Is Seidl's plan optimal for four electrons with a softened Coulomb repulsion?

On a continuous line, the unit cells from x = 0 to 12 have constant densities ρ = A 0.15, B 0.25, C 0.25, D 0.15, E 0.5, F 0.5, G 0.1, H 0.5, J 0.3, K 0.45, L 0.4, M 0.45. Pairs at distance d repel with w = 1/√(d² + 16). V is the least mean repulsion of any plan, a joint distribution of the 4 positions with density ρ.

Bounds on V are rounded outwards (lower ones down, upper ones up), and percentages come from the printed numbers. Numbers after “at least” are rounded down, and those after “within” up, as is the constant κ.

With ∫xρ = 27.2 and ∫x²ρ ≈ 227.83, the mean d² of a pair is at most (2/3)(227.83 − 739.84/4) ≈ 28.6, which would need a fixed centre of mass. As w is falling and convex in d², V ≥ 0.898.

The running totals of ρ are 0.15, 0.4, 0.65, 0.8, 1.3, 1.8, 1.9, 2.4, 2.7, 3.15, 3.55, 4. Seidl's plan puts particles where they reach t, t + 1, t + 2 and t + 3, for t uniform in (0, 1), moving linearly through
t | positions | repulsion, at the unrounded positions
0 | 0, 4.4, 7.2, 9.67 | 0.954
0.15 | 1, 4.7, 7.5, 10 | 0.983
0.3 | 1.6, 5, 7.8, 10.38 | 0.994
0.4 | 2, 5.2, 8, 10.63 | 1.001
0.55 | 2.6, 5.5, 8.5, 11 | 1.009
0.65 | 3, 5.7, 8.83, 11.22 | 1.016
0.7 | 3.33, 5.8, 9, 11.33 | 1.026
0.8 | 4, 6, 9.22, 11.56 | 1.049
0.9 | 4.2, 7, 9.44, 11.78 | 1.063
1 | 4.4, 7.2, 9.67, 12 | 1.061
Integrating over t gives V ≤ 1.012033. The plan would be optimal if w were convex in d, but w is concave below d ≈ 2.83. The tangent at d = 5.09 stays under w down to 0, and using it on that stretch makes w convex and gives V ≥ 0.989837. The two differ because neighbours come within 2.00.

A plan on cell centres becomes a continuous one, with the same distances, when all particles slide together across their cells. This one gives V ≤ 1.0116:
probability | cells | d | repulsion, rounded
0.1 | AEHL | 4, 7, 10, 3, 6, 3 | 0.1768 + 0.1240 + 0.0928 + 0.2000 + 0.1387 + 0.2000 = 0.9323
0.05 | AFHL | 5, 7, 10, 2, 5, 3 | 0.1562 + 0.1240 + 0.0928 + 0.2236 + 0.1562 + 0.2000 = 0.9528
0.05 | BFHL | 4, 6, 9, 2, 5, 3 | 0.1768 + 0.1387 + 0.1015 + 0.2236 + 0.1562 + 0.2000 = 0.9968
0.05 | BFJL | 4, 7, 9, 3, 5, 2 | 0.1768 + 0.1240 + 0.1015 + 0.2000 + 0.1562 + 0.2236 = 0.9821
0.15 | BFKK | 4, 8, 8, 4, 4, 0 | 0.1768 + 0.1118 + 0.1118 + 0.1768 + 0.1768 + 0.2500 = 1.0040
0.05 | CFJM | 3, 6, 9, 3, 6, 3 | 0.2000 + 0.1387 + 0.1015 + 0.2000 + 0.1387 + 0.2000 = 0.9789
0.1 | CGHM | 4, 5, 9, 1, 5, 4 | 0.1768 + 0.1562 + 0.1015 + 0.2425 + 0.1562 + 0.1768 = 1.0100
0.1 | CHHM | 5, 5, 9, 0, 4, 4 | 0.1562 + 0.1562 + 0.1015 + 0.2500 + 0.1768 + 0.1768 = 1.0175
0.15 | DFJM | 2, 5, 8, 3, 6, 3 | 0.2236 + 0.1562 + 0.1118 + 0.2000 + 0.1387 + 0.2000 = 1.0303
0.05 | EEJM | 0, 4, 7, 4, 7, 3 | 0.2500 + 0.1768 + 0.1240 + 0.1768 + 0.1240 + 0.2000 = 1.0516
0.15 | EEKL | 0, 5, 6, 5, 6, 1 | 0.2500 + 0.1562 + 0.1387 + 0.1562 + 0.1387 + 0.2425 = 1.0823

For a lower bound, take any plan and round each coordinate up or down at random, independently and without bias, to a mesh of spacing h. That adds a variance of h²/6 on average, so if w″ ≤ κ the repulsion rises by at most κh²/6 for each pair, or κh² in all. Here w″ peaks at d² = 24, and κ = 0.00317 suffices. Whatever the plan, each cell's weight goes equally to its ends, giving node occupations m. So for any potential u on the nodes, the rounded plan costs at least the mesh bound, Σmu + min(repulsion − Σu), minimized over all their configurations. For h = 1, with an optimal u rounded:
x = 0, 1, 2, 3, 4, 5, 6, 7, 8, 9, 10, 11, 12: m = 0.075, 0.2, 0.25, 0.2, 0.325, 0.5, 0.3, 0.3, 0.4, 0.375, 0.425, 0.425, 0.225; u = 0, 0.0415, 0.087, 0.1375, 0.1889, 0.2182, 0.2372, 0.2459, 0.234, 0.2161, 0.1868, 0.137, 0.0865
Rounded down, Σmu is 0.70468 and the minimum is 0.30153, with particles at 4, 4, 9 and 10.

Finer meshes, with upper bounds from sliding plans across cells of side h (the best of which stands for V in gap/V), give
h | nodes | mesh bound | κh², rounded up | V ≥ | V ≤ | gap/V | time
1 | 13 | 1.0062 | 0.0032 | 1.0030 | 1.0116 | 0.85% | 0.03 s
1/2 | 25 | 1.00774 | 0.00080 | 1.00694 | 1.00895 | 0.20% | 0.04 s
1/4 | 49 | 1.00812 | 0.00020 | 1.00792 | 1.00844 | 0.052% | 0.3 s
1/8 | 97 | 1.008216 | 0.000050 | 1.008166 | 1.008290 | 0.012% | 3 s

In the finest mesh plan, particles can coincide, and the centre of mass has variance 0.27, against 0.76 in Seidl's. A particle's mean distance to its nearest neighbour, by its cell, is (uncertified)
cell | A | B | C | D | E | F | G | H | J | K | L | M
Seidl's plan | 4.05 | 3.45 | 2.95 | 2.35 | 2.72 | 2.69 | 2.36 | 2.52 | 2.49 | 2.38 | 2.56 | 2.36
mesh plan | 4.52 | 3.91 | 4.00 | 2.30 | 0.74 | 2.71 | 1.64 | 1.46 | 2.69 | 0.70 | 2.33 | 3.28

The best of these bounds are 1.008166 ≤ V ≤ 1.008290, so Seidl's plan is too high by at least 0.37%. Changing the range in w = 1/√(d² + s), and taking the better of the mesh h = 1/8 and the bounds from Seidl's plan:
s | V ≥ | V ≤ | Seidl's plan | which is
1 | 1.4952 | 1.4953 | 1.4953 | optimal, as the tangent at d = 1.28 leaves w unchanged at all its distances
6.25 | 1.24245 | 1.24267 | 1.24267 | within 0.018%, but not proved optimal
42.25 | 0.74517 | 0.74523 | 0.75016 | too high by at least 0.66%
144 | 0.46042 | 0.46044 | 0.46235 | too high by at least 0.41%